Mean inverse distances in the exact ground state of masses 3/2, 1 and ∞ and charges −1, −1 and 10

In the 3D continuum (ħ = 1), three particles with masses 3/2, 1 and ∞ and charges −1, −1 and 10 have
H = p₁²/3 + p₂²/2 + 1/r₁₂ − 10/r₁₃ − 10/r₂₃.
E is the bottom of the spectrum, with particle 3 fixed. Bound ⟨1/r₁₂⟩ and ⟨1/r₂₃⟩ in the ground state.

Final and intermediate bounds are rounded outwards (lower ones down, upper ones up), with their coefficients rounded in the safe direction. Percentages come from the printed numbers.

1. A trial state. Any state's mean energy bounds E from above. Put r₁₂ = x + y, r₁₃ = x + z, r₂₃ = y + z, with volume r₁₂r₁₃r₂₃ dx dy dz. For the weight exp(−αx − βy − γz), let Π = αβγ. In units of 1/Π³, the overlap (the integral of 1) is 2(α + β + γ)(αβ + αγ + βγ) − 4Π, and the integral of 1/r₁₂ is 2α²β² + (α + β + γ)Π. By parts, ψ = e^(−F) has ⟨p²⟩ = ⟨∇²F⟩/2. Take ψ = exp(−11r₁₃/2 − 7r₂₃/2).
ψ² has (α, β, γ) = (11, 7, 18), Π = 1386 and overlap 2·36·401 − 4·1386 = 23328. 1/r₁₂ gives 2·77² + 49896 = 61754, 1/r₁₃ gives 2·198² + 49896 = 128304 and 1/r₂₃ gives 2·126² + 49896 = 81648.
Then p₁² gives (11/2)·128304 = 705672 and p₂² gives (7/2)·81648 = 285768. The kinetic energy is (1/3)·705672 + (1/2)·285768 = 378108 and the net attraction is −61754 + 10·128304 + 10·81648 = 2037766.
Multiplying the exponents by λ gives ⟨H⟩ ≤ 16.20834λ² − 87.35279λ. At λ ≈ 2.695, E ≤ −87.35279²/(4·16.20834) ≤ −117.694. That's below the threshold −75, so a ground state exists.

2. Bazley's bound. Without 1/r₁₂ the ground state is exp(−15r₁₃ − 10r₂₃), at −75 − 50 = −125, and the next level is 75/2 higher. The bare ground state has ⟨r₁₂⟩ = 3/30 + 3/20 − (3·15² + 7·15·10 + 3·10²)/(2·25³) = 0.1852, so by Cauchy–Schwarz 1/r₁₂ is at least 1/0.1852 times its projector. That lifts this one state and leaves the next level where it is.
E ≥ −125 + min(1/0.1852, 75/2) = −55375/463 ≥ −119.601.

3. Varying the repulsion. The ground state is a trial state for H + s/r₁₂, so a lower bound L on that gives s⟨1/r₁₂⟩ ≥ L + 117.694.
s = −1: L = −125, so ⟨1/r₁₂⟩ ≤ 7.31.
s = −0.5: L = −125 + min((1/2)/0.1852, 75/2) ≥ −122.301, so ⟨1/r₁₂⟩ ≤ 9.22.
s = 3: L = −125 + min(4/0.1852, 75/2) ≥ −103.402, so ⟨1/r₁₂⟩ ≥ 4.76.
s = 5.9: L = −125 + min(6.9/0.1852, 75/2) ≥ −87.743, so ⟨1/r₁₂⟩ ≥ 5.07.
s = 9: L = −125 + min(10/0.1852, 75/2) = −87.5, so ⟨1/r₁₂⟩ ≥ 3.35.

4. Varying particle 2's attraction. The same works for H + s/r₂₃. For 1s exponents a and b, ⟨r₁₂⟩ = 3/(2a) + 3/(2b) − (3a² + 7ab + 3b²)/(2(a + b)³).
s = −4: the exponent becomes 14 and ⟨r₁₂⟩ ≤ 0.1512; L = −75 − 14²/2 + min(1/0.1512, 56.25) ≥ −166.387, so ⟨1/r₂₃⟩ ≤ 12.2.
s = −2: the exponent becomes 12 and ⟨r₁₂⟩ ≤ 0.1649; L = −75 − 12²/2 + min(1/0.1649, 54) ≥ −140.936, so ⟨1/r₂₃⟩ ≤ 11.7.
s = 2: the exponent becomes 8 and ⟨r₁₂⟩ ≤ 0.2174; L = −75 − 8²/2 + min(1/0.2174, 24) ≥ −102.401, so ⟨1/r₂₃⟩ ≥ 7.64.
s = 4: the exponent becomes 6 and ⟨r₁₂⟩ ≤ 0.2738; L = −75 − 6²/2 + min(1/0.2738, 13.5) ≥ −89.348, so ⟨1/r₂₃⟩ ≥ 7.08.

5. The virial theorem. The kinetic energy is T = −E ≥ 117.694, and dilating the bare bound −125 limits the attraction to 2√(125T). The repulsion is the attraction less 2T, and that limit falls for T > 125/4, so ⟨1/r₁₂⟩ ≤ 2(√(125·117.694) − 117.694) ≤ 7.20.

Result: 5.07 ≤ ⟨1/r₁₂⟩ ≤ 7.20 and 7.64 ≤ ⟨1/r₂₃⟩ ≤ 11.7. The trial state has 7.13 and 9.43, and the widths are 29.9% and 43.1% of those, against 1.6% for the energy. A large basis gives 7.04 and 9.51 (uncertified).

Second case. Three particles with masses 3/2, 1 and ∞ and charges −3/4, −1 and 10 have
H = p₁²/3 + p₂²/2 + 3/(4r₁₂) − 15/(2r₁₃) − 10/r₂₃.

1. A trial state. Take ψ = exp(−4r₁₃ − 7r₂₃/2).
ψ² has (α, β, γ) = (8, 7, 15), Π = 840 and overlap 2·30·281 − 4·840 = 13500. 1/r₁₂ gives 2·56² + 25200 = 31472, 1/r₁₃ gives 2·120² + 25200 = 54000 and 1/r₂₃ gives 2·105² + 25200 = 47250.
Then p₁² gives 4·54000 = 216000 and p₂² gives (7/2)·47250 = 165375. The kinetic energy is (1/3)·216000 + (1/2)·165375 = 309375/2 and the net attraction is −(3/4)·31472 + (15/2)·54000 + 10·47250 = 853896.
Multiplying the exponents by λ gives ⟨H⟩ ≤ 11.4584λ² − 63.2515λ. At λ ≈ 2.760, E ≤ −63.2515²/(4·11.4584) ≤ −87.288. That's below the threshold −50, so a ground state exists.

2. Bazley's bound. Without 3/(4r₁₂) the ground state is exp(−45r₁₃/4 − 10r₂₃), at −675/16 − 50 = −1475/16, and the next level is 2025/64 higher. The bare ground state has ⟨r₁₂⟩ = 3/(45/2) + 3/20 − (3·(45/4)² + 7·(45/4)·10 + 3·10²)/(2·(85/4)³) ≤ 0.2069, so by Cauchy–Schwarz 3/(4r₁₂) is at least (3/4)/0.2069 times its projector.
E ≥ −1475/16 + min((3/4)/0.2069, 2025/64) ≥ −88.563.

3. Varying the repulsion. The ground state is a trial state for H + s/r₁₂, so a lower bound L on that gives s⟨1/r₁₂⟩ ≥ L + 87.288.
s = −0.75: L = −1475/16 ≥ −92.188, so ⟨1/r₁₂⟩ ≤ 6.54.
s = −0.375: L = −1475/16 + min((3/8)/0.2069, 2025/64) ≥ −90.376, so ⟨1/r₁₂⟩ ≤ 8.24.
s = 2.85: L = −1475/16 + min(3.6/0.2069, 2025/64) ≥ −74.788, so ⟨1/r₁₂⟩ ≥ 4.38.
s = 5.75: L = −1475/16 + min(6.5/0.2069, 2025/64) ≥ −60.772, so ⟨1/r₁₂⟩ ≥ 4.61.
s = 9.05: L = −1475/16 + min(9.8/0.2069, 2025/64) ≥ −60.547, so ⟨1/r₁₂⟩ ≥ 2.95.

4. Varying particle 2's attraction. The same works for H + s/r₂₃.
s = −3: the exponent becomes 13 and ⟨r₁₂⟩ ≤ 0.1818; L = −675/16 − 13²/2 + min((3/4)/0.1818, 31.640625) ≥ −122.563, so ⟨1/r₂₃⟩ ≤ 11.8.
s = −2: the exponent becomes 12 and ⟨r₁₂⟩ ≤ 0.1885; L = −675/16 − 12²/2 + min((3/4)/0.1885, 31.640625) ≥ −110.209, so ⟨1/r₂₃⟩ ≤ 11.5.
s = 2: the exponent becomes 8 and ⟨r₁₂⟩ ≤ 0.2367; L = −675/16 − 8²/2 + min((3/4)/0.2367, 24) ≥ −71.019, so ⟨1/r₂₃⟩ ≥ 8.13.
s = 3: the exponent becomes 7 and ⟨r₁₂⟩ ≤ 0.2590; L = −675/16 − 7²/2 + min((3/4)/0.2590, 18.375) ≥ −63.792, so ⟨1/r₂₃⟩ ≥ 7.83.

5. The virial theorem. The kinetic energy is T = −E ≥ 87.288, and dilating the bare bound −1475/16 limits the attraction to 2√((1475/16)T). The repulsion is the attraction less 2T, and that limit falls for T > 1475/64, so ⟨1/r₁₂⟩ ≤ 2(√((1475/16)·87.288) − 87.288)/(3/4) ≤ 6.45.

Result: 4.61 ≤ ⟨1/r₁₂⟩ ≤ 6.45 and 8.13 ≤ ⟨1/r₂₃⟩ ≤ 11.5. The trial state has 6.43 and 9.66, and the widths are 28.6% and 34.9% of those, against 1.5% for the energy. A large basis gives 6.33 and 9.73 (uncertified).